A sum of squares for three coupled anharmonic coordinates

(a) A particle in three dimensions has H = −∇² + V with V = x²z²/4 + x²/4 + 9y² + yz + 2z² (ħ²/2m = 1). E₀ is its lowest energy. Enclose E₀ between a sum of squares and a Gaussian.
(b) As in (a), with V = x²z²/4 + 2x² + 9y² + yz + 2z².
(c) As in (a), with V = x²z²/4 + 4x² + 9y² + yz + 2z².

Bounds are rounded outwards (lower ones down, upper ones up). Gaps and percentages come from the rounded numbers as printed.

(a) For any real vector field W, H = ΣAᵢ†Aᵢ + U with Aᵢ = ∂ᵢ + Wᵢ and U = V + div W − |W|². So E₀ ≥ min U.

W = (x/2, y/2, z/2) has div W = 3/2 and |W|² = x²/4 + y²/4 + z²/4, so
  U = x²z²/4 + 35y²/4 + yz + 7z²/4 + 3/2
    = x²z²/4 + (35/4)(y + 2z/35)² + 241z²/140 + 3/2
and E₀ ≥ 3/2 = 1.5.

W = (x/2, 29y/10, 5z/4) has div W = 93/20 and |W|² = x²/4 + 841y²/100 + 25z²/16, so
  U = x²z²/4 + 59y²/100 + yz + 7z²/16 + 93/20
    = x²z²/4 + (59/100)(y + 50z/59)² + 13z²/944 + 93/20
and E₀ ≥ 93/20 = 4.65.

Upper bound. Let ψ² be Gaussian with covariance C = [[α, 0, 0], [0, β, κ], [0, κ, δ]] and mean 0, so that its kinetic energy is tr C⁻¹/4. Here ⟨V⟩ = αδ/4 + α/4 + 9β + κ + 2δ. With α = 5/6, β = 1/6, δ = 1/3 and κ = 0, E₀ ≤ (3/10 + 3/2 + 3/4) + (5/72 + 5/24 + 3/2 + 2/3) = 899/180 < 4.995.

So 4.650 ≤ E₀ ≤ 4.995, a gap of 6.9% of the zero-point energy. Numerically (uncertified) E₀ ≈ 4.9854. On the same scale the lower bounds 1.500 and 4.650 miss it by 70% and 6.7%, and the upper by 0.19%.

(b) W = (7x/5, 7y/5, 7z/5) has div W = 21/5 and |W|² = 49x²/25 + 49y²/25 + 49z²/25, so
  U = x²z²/4 + x²/25 + 176y²/25 + yz + z²/25 + 21/5
    = x²z²/4 + x²/25 + (176/25)(y + 25z/352)² + 79z²/17600 + 21/5
and E₀ ≥ 21/5 = 4.2.

W = (7x/5, 29y/10, 5z/4) has div W = 111/20 and |W|² = 49x²/25 + 841y²/100 + 25z²/16, so
  U = x²z²/4 + x²/25 + 59y²/100 + yz + 7z²/16 + 111/20
    = x²z²/4 + x²/25 + (59/100)(y + 50z/59)² + 13z²/944 + 111/20
and E₀ ≥ 111/20 = 5.55.

Upper bound. Here ⟨V⟩ = αδ/4 + 2α + 9β + κ + 2δ. With α = 1/3, β = 1/6, δ = 1/3 and κ = 0, E₀ ≤ (3/4 + 3/2 + 3/4) + (1/36 + 2/3 + 3/2 + 2/3) = 211/36 < 5.862.

So 5.550 ≤ E₀ ≤ 5.862, a gap of 5.3% of the zero-point energy. Numerically (uncertified) E₀ ≈ 5.8522. On the same scale the lower bounds 4.200 and 5.550 miss it by 28% and 5.2%, and the upper by 0.17%.

(c) W = (4x/3, 4y/3, 4z/3) has div W = 4 and |W|² = 16x²/9 + 16y²/9 + 16z²/9, so
  U = x²z²/4 + 20x²/9 + 65y²/9 + yz + 2z²/9 + 4
    = x²z²/4 + 20x²/9 + (65/9)(y + 9z/130)² + 439z²/2340 + 4
and E₀ ≥ 4.

W = (2x, 29y/10, 5z/4) has div W = 123/20 and |W|² = 4x² + 841y²/100 + 25z²/16, so
  U = x²z²/4 + 59y²/100 + yz + 7z²/16 + 123/20
    = x²z²/4 + (59/100)(y + 50z/59)² + 13z²/944 + 123/20
and E₀ ≥ 123/20 = 6.15.

W = (2x, 149y/50 + 3z/25, 3y/25 + 7z/5) has div W = 319/50 and |W|² = 4x² + 22237y²/2500 + 657yz/625 + 1234z²/625, so
  U = x²z²/4 + 263y²/2500 − 32yz/625 + 16z²/625 + 319/50
    = x²z²/4 + (263/2500)(y − 64z/263)² + 3184z²/164375 + 319/50
and E₀ ≥ 319/50 = 6.38.

Upper bound. Here ⟨V⟩ = αδ/4 + 4α + 9β + κ + 2δ. With α = 1/4, β = 1/6, δ = 1/3 and κ = −1/75, E₀ ≤ (1 + 1875/1246 + 1875/2492) + (1/48 + 1 + 3/2 − 1/75 + 2/3) < 6.432.

So 6.380 ≤ E₀ ≤ 6.432, a gap of 0.81% of the zero-point energy. Numerically (uncertified) E₀ ≈ 6.4293. On the same scale the lower bounds 4.000, 6.150 and 6.380 miss it by 38%, 4.3% and 0.77%, and the upper by 0.042%.